The three lowest S° levels of four bosons on a centre of charge 18, by Lehmann's method

Four identical spinless bosons of unit mass and charge −1 move around a fixed charge Z = 18. In the continuum and in atomic units, H = Σᵢ(pᵢ²/2 − 18/rᵢ) + Σᵢ<ⱼ 1/rᵢⱼ. The sector S° has L = 0 and odd parity, with multiplets at E₁ ≤ E₂ ≤ …. Enclose E₁, E₂ and E₃.

Bounds and ranges are rounded outwards (lower ends down, upper ends up), with c and η rounded up. Gaps and the last table's ranges come from the printed numbers.

For a large nuclear charge Z, first-order perturbation theory gives:
order as Z → ∞ | configuration | energy | at Z = 18
1 | 93.3% 1s2p3p4p and 6.7% 1s2p3d4d | −(205/288)Z² + 0.6080Z | −219.68
2 | 93.3% 1s2p3d4d and 6.7% 1s2p3p4p | −(205/288)Z² + 0.6335Z | −219.22
3 | 95.5% 1s2p3p5p and 4.5% 1s2p3d5d | −(1261/1800)Z² + 0.5582Z | −216.93
4 | 95.5% 1s2p3d5d and 4.5% 1s2p3p5p | −(1261/1800)Z² + 0.5762Z | −216.61

Lehmann's method needs a proved count of the S° levels below some ρ. Bazley's inequality 1/r₁₂ ≥ P(P r₁₂ P)⁻¹P gives solvable Hamiltonians below H, where P projects on pairs from a set of hydrogenic and compact Slater-type orbitals. All omitted orbitals of each l are lowered to the first of them (marked ≥) and feel no repulsion, so the lowest state that uses one is infinitely degenerate, and caps every bound.
orbitals | states | cap (core + omitted orbitals) | E₁ ≥ | E₂ ≥ | E₃ ≥ | E₄ ≥
no repulsion | – | – | −230.625 | −230.625 | −226.98 | −226.98
1s, 2p–5p, 3d–5d | 112 | P° + ≥4f, ≥4f at −218.971 | −221.478 | −220.869 | −218.971 | −218.971
1s, 2p–7p, 3d–6d, 4f + 5 compact | 2123 | D° + ≥7d at −216.008 | −220.438 | −220.093 | −217.639 | −217.400
1s, 2p–7p, 3d–6d, 4f + 9 compact | 4840 | D° + ≥7d at −215.911 | −220.342 | −219.954 | −217.547 | −217.279
1s, 2p–7p, 3d–6d, 4f + 14 compact | 10076 | D° + ≥7d at −215.873 | −220.294 | −219.893 | −217.499 | −217.225
1s, 2p–7p, 3d–6d, 4f + 25 compact | 43365 | D° + ≥7d at −215.836 | −220.250 | −219.835 | −217.452 | −217.169

From above, 500 Gaussians exp(−Σ aᵢⱼ rᵢ·rⱼ) times u·(v × w), with u, v and w linear in the rᵢ, projected on S°, give E₁ ≤ −220.1740, E₂ ≤ −219.766 and E₃ ≤ −217.376. E₁ and E₂ are at least 0.33 apart; E₂ and E₃ are at least 2.3 apart; E₃ and E₄ are at least 0.20 apart. So exactly three levels lie below ρ = −217.169.

If (H − x)(H − ρ)/(H + c) is negative on a j-dimensional trial space, with H + c > 0, at least j levels lie between x and ρ. For normalized Ritz vectors ψᵢ with values Uᵢ, the inverse is needed only on Rᵢ = (H − Uᵢ)ψᵢ, and only from above (Goerisch). Split H into kinetic and potential energy, T + V. In this sector H ≥ −220.25, so a dilation gives 0.89T + V ≥ −220.25/0.89. Hence H + c ≥ 0.11(T + 40) for c = 251.9 ≥ 0.11 × 40 + 220.25/0.89. Heat kernels then give a matrix η ≥ ⟨Rᵢ,(T + 40)⁻¹Rⱼ⟩. As (ρ + c)/0.11 ≤ 316, level i loses about 316ηᵢᵢ/(ρ − Uᵢ) while that is well below the spacings. Otherwise a higher vector's loss can drag down the levels beneath it. The proved bounds solve the whole 3×3 problem, in ball arithmetic.
25 Gaussians (5.1 s): U = −219.727, −218.776, −216.896. The last isn't below ρ, so this count gives no lower bound.
70 Gaussians (23 s):
  U₁ = −220.134, ‖R₁‖² = 4460, η₁₁ = 0.0281, proved E₁ ≥ −240.4
  U₂ = −219.685, ‖R₂‖² = 4580, η₂₂ = 0.0534, proved E₂ ≥ −225.36
  U₃ = −217.323, ‖R₃‖² = 4470, η₃₃ = 0.0337, proved E₃ ≥ −222.71
200 Gaussians (160 s):
  U₁ = −220.170, ‖R₁‖² = 1120, η₁₁ = 0.00333, proved E₁ ≥ −224.04
  U₂ = −219.759, ‖R₂‖² = 1260, η₂₂ = 0.00688, proved E₂ ≥ −220.624
  U₃ = −217.369, ‖R₃‖² = 1200, η₃₃ = 0.00522, proved E₃ ≥ −220.43
500 Gaussians (1200 s):
  U₁ = −220.1740, ‖R₁‖² = 564, loss ≈ 316 × 4.78×10⁻⁴/3.01 = 0.050, proved E₁ ≥ −220.2270
  U₂ = −219.766, ‖R₂‖² = 623, loss ≈ 316 × 0.00103/2.60 = 0.13, proved E₂ ≥ −219.892
  U₃ = −217.376, ‖R₃‖² = 586, loss ≈ 316 × 7.55×10⁻⁴/0.207 = 1.2, proved E₃ ≥ −218.49

Lower bounds with 500 Gaussians, and gaps relative to binding energies of about 7.53, 7.13 and 4.73:
method | E₁ | E₂ | E₃
comparison Hamiltonian | −220.250 (1.0%) | −219.835 (0.97%) | −217.452 (1.6%)
Lehmann without the weight 1/(H + c) | −3042 (37000%) | −461 (3400%) | −407 (4000%)
one vector, ρ = the next comparison level | −220.557 (5.1%) | −219.906 (2.0%) | −218.49 (24%)
one vector, ρ = the bound just proved for the level above | −220.896 (9.6%) | −220.008 (3.4%) | −218.49 (24%)
all three vectors together | −220.2270 (0.70%) | −219.892 (1.8%) | −218.49 (24%)
For E₁, moving ρ from −219.835 to −217.169 by including the higher vectors narrows the gap by a factor of 7.2.

Only a core of unnatural parity couples with a free boson to S°. The S° continuum starts at the lowest Pᵉ level of three bosons, which a separate calculation puts in [−212.643, −212.641]. The best enclosures follow, with each binding energy also written as 112.5/ν². The last two columns are the trial states', and uncertified.
i | Eᵢ | Eᵢ − E₁ | binding | ν | ⟨Σrᵢ⟩ | repulsion
1 | [−220.2270, −220.1740] | 0 | [7.531, 7.586] | [3.850, 3.866] | 2.57 | 9.959
2 | [−219.835, −219.766] | [0.33, 0.47] | [7.123, 7.194] | [3.954, 3.975] | 2.39 | 10.31
3 | [−217.452, −217.376] | [2.72, 2.86] | [4.733, 4.811] | [4.835, 4.876] | 3.45 | 9.159